Ground-state bootstrap of two coupled Kerr oscillators with one-photon driving

Bosonic modes a and b have, with no cut-off on the number of quanta,
  H = a†²a² + a†a − 3(a† + a) + 2b†²b² + 2b†b + 0.25(a†b† + ab) + 0.25(a†²b + b†a²).
Bound its lowest eigenvalue E₀ on both sides.

Bounds, including derived ones, are rounded outwards (lower ones down, upper ones up). Widths and growth factors come from the printed numbers, and keep two significant digits.

Means are taken in a ground state, averaged over complex conjugation, so they are real. The equations of motion are
  [a, H] = 2a†a² + 0.5a†b + a + 0.25b† − 3
  [b, H] = 4b†b² + 0.25a² + 0.25a† + 2b
Stationarity, ⟨[O, H]⟩ = 0, gives
  O = a: 2⟨a†a²⟩ + 0.5⟨b†a⟩ + ⟨a⟩ + 0.25⟨b⟩ − 3 = 0
  O = b: 4⟨b†b²⟩ + 0.25⟨a²⟩ + 0.25⟨a⟩ + 2⟨b⟩ = 0
  O = a²: 4⟨a†a³⟩ + ⟨a†ab⟩ + 4⟨a²⟩ + 0.5⟨b†a⟩ − 6⟨a⟩ + 0.5⟨b⟩ = 0
  O = a†b: −2⟨a†b†a²⟩ + 4⟨b†²ab⟩ + 0.25⟨a†a²⟩ − 0.5⟨b†ab⟩ + 0.25⟨a²⟩ + ⟨b†a⟩ − 0.25⟨b²⟩ + 3⟨b⟩ = 0
  O = ab: 2⟨a†a²b⟩ + 4⟨b†ab²⟩ + 0.25⟨a³⟩ + 0.5⟨b†²a⟩ + 0.25⟨a†a⟩ + 3⟨ab⟩ + 0.25⟨b†b⟩ − 3⟨b⟩ + 0.25 = 0
No operator lowers the ground energy, so ⟨O†[H, O]⟩ ≥ 0:
  O = a: −2⟨a†²a²⟩ − 0.5⟨b†a²⟩ − ⟨a†a⟩ − 0.25⟨ab⟩ + 3⟨a⟩ ≥ 0
  O = a†: 2⟨a†²a²⟩ + 0.5⟨b†a²⟩ + 5⟨a†a⟩ + 0.25⟨ab⟩ − 3⟨a⟩ + 1 ≥ 0
  O = b: −4⟨b†²b²⟩ − 0.25⟨b†a²⟩ − 0.25⟨ab⟩ − 2⟨b†b⟩ ≥ 0
  O = b†: 4⟨b†²b²⟩ + 0.25⟨b†a²⟩ + 0.25⟨ab⟩ + 10⟨b†b⟩ + 2 ≥ 0
  O = a†a: −⟨b†a²⟩ − 0.25⟨ab⟩ + 3⟨a⟩ ≥ 0
  O = a†b: 2⟨a†²b†a²b⟩ − 4⟨a†b†²ab²⟩ − 0.25⟨a†b†a³⟩ + 0.5⟨b†²a²b⟩ − 0.25⟨a†a²b⟩ + 3⟨a†b†ab⟩ + 0.25⟨b†ab²⟩ − 4⟨b†²b²⟩ − 0.25⟨b†a²⟩ − 3⟨b†ab⟩ − 0.5⟨ab⟩ − ⟨b†b⟩ ≥ 0

By themselves, squares O†O with O above degree 2 add nothing, since their leading terms can't cancel. They count in the rows that impose both ⟨O†O⟩ ≥ 0 and ⟨O†[H, O]⟩ ≥ 0. The table has the least and greatest ⟨H⟩ that the constraints allow, for all O up to a degree, from exactly checked semidefinite duals. The width between them is relative to 0.217, the best upper bound's gain over the best coherent state, whose energy is about −4.123.

constraints | free moments | lower | upper | width | seconds
squares only | 37 | −4.339609 | none | — | 0.03
both, degree 2 | 55 | −4.339608 | −4.316 | 0.11 | 0.1
both, degree 3 | 126 | −4.339529173 | −4.339529138 | 1.6×10⁻⁷ | 2

A trial state with 30 oscillator states a mode gives E₀ ≤ −4.339529156. With constraints left out at degree 3, each bound's distance from the opposite end of the best interval, [−4.339529173, −4.339529156], grows by the factor in brackets:

restriction | lower | upper
O above degree 2 only annihilates | −4.339570 (×2400) | −4.339448 (×2300)
O above degree 2 has at most one creation operator | −4.3395334 (×250) | −4.339513 (×460)
no O above degree 2 mixes modes | −4.3395306 (×85) | −4.3395203 (×250)
⟨O†[H, O]⟩ ≥ 0 only to degree 2, stationarity kept | −4.33952945 (×17) | −4.3395253 (×110)
⟨O†O⟩ only to degree 2 | −4.339577 (×2800) | −4.33911 (×12000)

With ⟨H⟩ at most the trial state's energy, the constraints bound other means, beside uncertified values.

mean of | certified at degree 3 | an optimum with squares only
a†a | [1.17741, 1.17742] | 1.18
b†b | [0.05549, 0.05550] | 0.056
a†²a² | [0.97621, 0.97622] | 0.98
a† + a | [2.12225, 2.12226] | 2.12
a†² + a² | [1.84672, 1.84673] | 1.85
a†b + b†a | [−0.48440, −0.48439] | −0.48
a†b† + ab | [−0.54285, −0.54283] | −0.54
a†b†ab | [0.07503, 0.07504] | 0.075

The best coherent state, rounded to a = 1 and b = −0.2, gives E₀ ≤ −4.116. On the Fock states |0, 0⟩, |1, 0⟩, |1, 1⟩, |2, 0⟩, |3, 0⟩,
  H = [0, −3, 0.25, 0, 0; −3, 1, 0, −3√2, 0; 0.25, 0, 3, 0, 0.25√6; 0, −3√2, 0, 4, −3√3; 0, 0, 0.25√6, −3√3, 9],
and the vector (0.73, 1, −0.05, 0.7, 0.28) gives E₀ ≤ −4.14. The ratio ⟨a†²a²⟩/⟨a†a⟩² is in [0.7041, 0.7042], so the number distribution is narrower than Poisson's. The variance of a + a† is in [0.6975, 0.6977], below the vacuum's 1. The covariance of a†a and b†b is positive, in [0.009683, 0.009706].